Weighted cluster bounds for the extended Hubbard model of poly(2,5-pyrrolylene sulfide)

An infinite chain of C4H3NS units is modelled by one π orbital on each of the sites A, B, C, D (carbon); E (NH); F (sulfur). Each cell's bonds, with the far end's cell offset in brackets, are of four types:
  α: A–B, C–D, with t = 2.6
  β: B–C, with t = 2.2
  γ: A–E, D–E, with t = 2.1
  δ: D–F, F–A(1), with t = 1.7
Coordination numbers are 3 for A and D, and 2 for B, C, E and F.

  H = Σ_bonds [−t T_ij + V q_i q_j] + Σ_sites [(U/2) q_i² + ε q_i],

with T_ij = Σ_σ (c†_iσ c_jσ + h.c.) and q_i = n_i − Z_i. Here V = 3 and U = 8; ε = 0, Z = 1 on A, B, C and D; ε = −1, Z = 2 on E; ε = 0, Z = 2 on F. Energies are in eV. There are n = 4/3 electrons per site, or 8 per cell, and e is the ground-state energy per site. How well do clusters of 2 to 7 sites bound e from below?

Bounds are rounded outwards (lower ones down, upper ones up), and levels are rounded down unless marked “about”. Unless stated otherwise, gaps and percentages come from the printed numbers.

Single bonds. Sharing each site's terms equally among its bonds writes H − μ Σ q_i, with μ = 7.2, as a sum of two-site operators h.
  α, 2 per cell (1 = A, 2 = B): h = −2.6 T_12 + 3 q_1 q_2 + (4/3) q_1² + 2 q_2² − 2.4 q_1 − 3.6 q_2. With N = 0 to 4 electrons the lowest levels are 37/3, 14/3 − (1/15)√1717 ≥ 1.9042, −5.1645, −4/3 − (1/15)√1537 ≥ −3.9470 and 1/3.
  β, 1 per cell (1 = B, 2 = C): h = −2.2 T_12 + 3 q_1 q_2 + 2(q_1² + q_2²) − 3.6(q_1 + q_2). The levels are 14.2, 3.4, 0.5 − 0.1√1961 ≥ −3.9284, −3.8 and −0.2.
  γ, 2 per cell (1 = A, 2 = E): h = −2.1 T_12 + 3 q_1 q_2 + (4/3) q_1² + 2 q_2² − 2.4 q_1 − 4.1 q_2. The levels are 389/15, 11.8252, 1.3186, −1.3165 and −16/15.
  δ, 2 per cell (1 = D, 2 = F): h = −1.7 T_12 + 3 q_1 q_2 + (4/3) q_1² + 2 q_2² − 2.4 q_1 − 3.6 q_2. The levels are 374/15, 413/30 − (1/6)√178 ≥ 11.5430, 1.7615, −1.0983 and −16/15.
A cell has ⟨Σ q_i⟩ = 0, so e ≥ [2 × (−5.1645) − 3.9284 + 2 × (−1.3165) + 2 × (−1.0983)]/6 ≥ −3.1812.

Upper bounds come from trial states. Uncorrelated sites, filled at random so as to minimize just the on-site terms, have energy 0. A Hartree–Fock state with no appreciable local spins and about equal densities on equivalent sites gives e ≤ −1.4363. Matrix-product states of bond dimension 16 and 40 give e ≤ −1.6024 and −1.6032. A gap is the distance from a lower bound to −1.6032, relative to the energy 1.6032 gained over the uncorrelated sites.

Anderson's clusters. Averaging a ground state over the lattice's symmetries keeps its energy and gives equivalent terms equal means. The equivalent sites are A ~ D and B ~ C. So if a cluster operator h has the same total coefficient, for each type of term, as one cell of H − μ Σ q_i, then 6e = ⟨h⟩, which is at least the lowest level λ of h over all sectors of particle number and Sᶻ. Each bound has its own best μ, and a cluster's means refer to a mixture of the lowest states of h with the right density. Several clusters (I, II, …) may share h, and then their λ add. In equal sharing, each of them counts once for every symmetric copy that it has per cell. The table gives the lower bound on e when each total is shared equally, and when the shares are optimized. Sites are named by position, so B1 is site B of cell 1.
row | sites | shape | bonds | largest sector | equal weights | optimized | gap | seconds
(a) | A0 B0 C0; D0 E0 F0; A0 B0 E0 | path; path; path | 1α 1β; 1γ 1δ; 1α 1γ | 9 | −2.3012 | −2.1198 | 32% | 0.2
(b) | A0 B0 C0; D0 E0 F0; A0 D0 E0 | path; path; path | 1α 1β; 1γ 1δ; 2γ | 9 | −2.5359 | −2.1169 | 32% | 0.1
(c) | C0 D0 E0 F0; A0 B0 C0 D0; A0 B0 D0 E0 | star; path; path | 1α 1γ 1δ; 2α 1β; 1α 2γ | 36 | −2.2587 | −1.8220 | 14% | 0.3
(d) | B0 C0 D0 E0 F0; A0 D0 E0 F0 A1 | tree; path | 1α 1β 1γ 1δ; 2γ 2δ | 100 | −2.3339 | −1.7223 | 7.4% | 0.6
(e) | A0 B0 C0 D0 E0 F0; A0 B0 C0 D0 F0 A1 | 5-ring, one dangling site; path | 2α 1β 2γ 1δ; 2α 1β 2δ | 400 | −1.8048 | −1.6657 | 3.9% | 1
(f) | A0 B0 C0 D0 E0 F0; B0 C0 D0 E0 F0 A1 | 5-ring, one dangling site; tree | 2α 1β 2γ 1δ; 1α 1β 1γ 2δ | 400 | −1.9134 | −1.6682 | 4.1% | 2
(g) | A0 B0 C0 D0 E0 F0 A1 | 5-ring, two dangling sites | 2α 1β 2γ 2δ | 1225 | −1.7759 | −1.6195 | 1.0% | 2
With equal weights (d) loses to some smaller cluster. Optimized, (d) with 5 sites beats every equal-weight row.

Number the sites as listed, from 1. Row (b) has bonds α 12, β 23 in I, γ 12, δ 13 in II and γ 13 23 in III. In its certificate, at μ = 3.2, h is the sum over rows of the coefficient times the average of the operators.
operators | equal share | mean at equal shares (uncertified) | optimized coefficient, rounded
T_ij on γ bonds, total −4.2:
  II: T_12 | 1/2 | 0.43 | −3.22
  III: T_13, T_23 | 1/2 | 1.24 | −0.98
q_i² on A and D, total 8:
  I: q_1² | 1/3 | 0.49 | 4.54
  II: q_1² | 1/3 | 0.38 | 3.27
  III: q_1², q_2² | 1/3 | 0.38 | 0.19
q_i² on B and C, total 8:
  I: q_2² | 1/2 | 0.49 | 7.39
  I: q_3² | 1/2 | 0.11 | 0.61
q_i² on E, total 4:
  II: q_2² | 2/3 | 0.07 | 2.15
  III: q_3² | 1/3 | 0.86 | 1.85
q_i q_j on γ bonds, total 6:
  II: q_1 q_2 | 1/2 | −0.07 | 3.05
  III: q_1 q_3, q_2 q_3 | 1/2 | −0.43 | 2.95
q_i on E, total −4.2:
  II: q_2 | 2/3 | −0.07 | −3.26
  III: q_3 | 1/3 | −0.65 | −0.94
q_i on A and D, total −6.4:
  I: q_1 | 1/3 | −0.07 | −5.09
  II: q_1 | 1/3 | 0.38 | −1.53
  III: q_1, q_2 | 1/3 | 0.32 | 0.22
q_i on B and C, total −6.4:
  I: q_2 | 1/2 | 0.08 | −6.28
  I: q_3 | 1/2 | 0.07 | −0.12
The terms that leave no choice add −5.2 T_12 − 2.2 T_23 + 6 q_1 q_2 + 3 q_2 q_3 on I; −3.4 T_13 + 4 q_3² + 6 q_1 q_3 − 3.2 q_3 on II.
With 0, 1, 2, … electrons the lowest levels are about 33.03, 7.43, −8.01, −8.969, −8.969, −3.76, 10.05 on I; 60.42, 34.36, 14.26, 4.25, −3.261, −3.269, 1.74 on II; 15.15, 5.64, −0.25, −0.33, −0.466, −0.466, 0.41 on III. The proved minima give e ≥ [−8.9692 − 3.2689 − 0.4665]/6 ≥ −2.1175. A separate certificate, not shown, has less rounded coefficients, and its own minima over all particle numbers give −2.1169. Equal weights let ⟨T_13⟩ in III exceed ⟨T_12⟩ in II by 0.81, and the optimum brings both to about 0.91.

Reweighting (b) gains 0.4190, or 45% of its gap at equal weights. By the unrounded bounds of separate runs, reweighting only q_i gives 57% of that gain, only q_i² gives 48%, only T_ij gives 23% and only q_i q_j gives 14%. Reweighting all but q_i gives 51%, all but q_i² gives 60%, all but T_ij gives 99% and all but q_i q_j gives over 99%.

The gap 0.5137 of (b) splits among the terms of H by the difference of their uncertified means:
term | coefficient per site | mean in the bound | in the best trial state | part of the gap
T_ij on α bonds | −13/15 | 1.629 | 1.544 | 0.074
T_ij on β bonds | −11/30 | 0.969 | 0.872 | 0.036
T_ij on γ bonds | −0.7 | 0.912 | 0.666 | 0.172
T_ij on δ bonds | −17/30 | 0.939 | 0.441 | 0.282
q_i² on A and D | 4/3 | 0.398 | 0.365 | −0.044
q_i² on B and C | 4/3 | 0.418 | 0.356 | −0.083
q_i² on E | 2/3 | 0.287 | 0.203 | −0.056
q_i² on F | 2/3 | 0.280 | 0.110 | −0.113
q_i q_j on α bonds | 1 | −0.264 | −0.231 | 0.033
q_i q_j on β bonds | 0.5 | −0.148 | −0.119 | 0.015
q_i q_j on γ bonds | 1 | −0.157 | −0.092 | 0.065
q_i q_j on δ bonds | 1 | −0.194 | −0.049 | 0.145
q_i on E | −1/6 | −0.264 | −0.192 | −0.012

Result: −1.6195 ≤ e ≤ −1.6032 eV, a gap of 1.0%. The lower bound comes from row (g), by a separate certificate that is not shown. The best mean-field energy found, −1.4363, is too high by 0.1669 to 0.1832.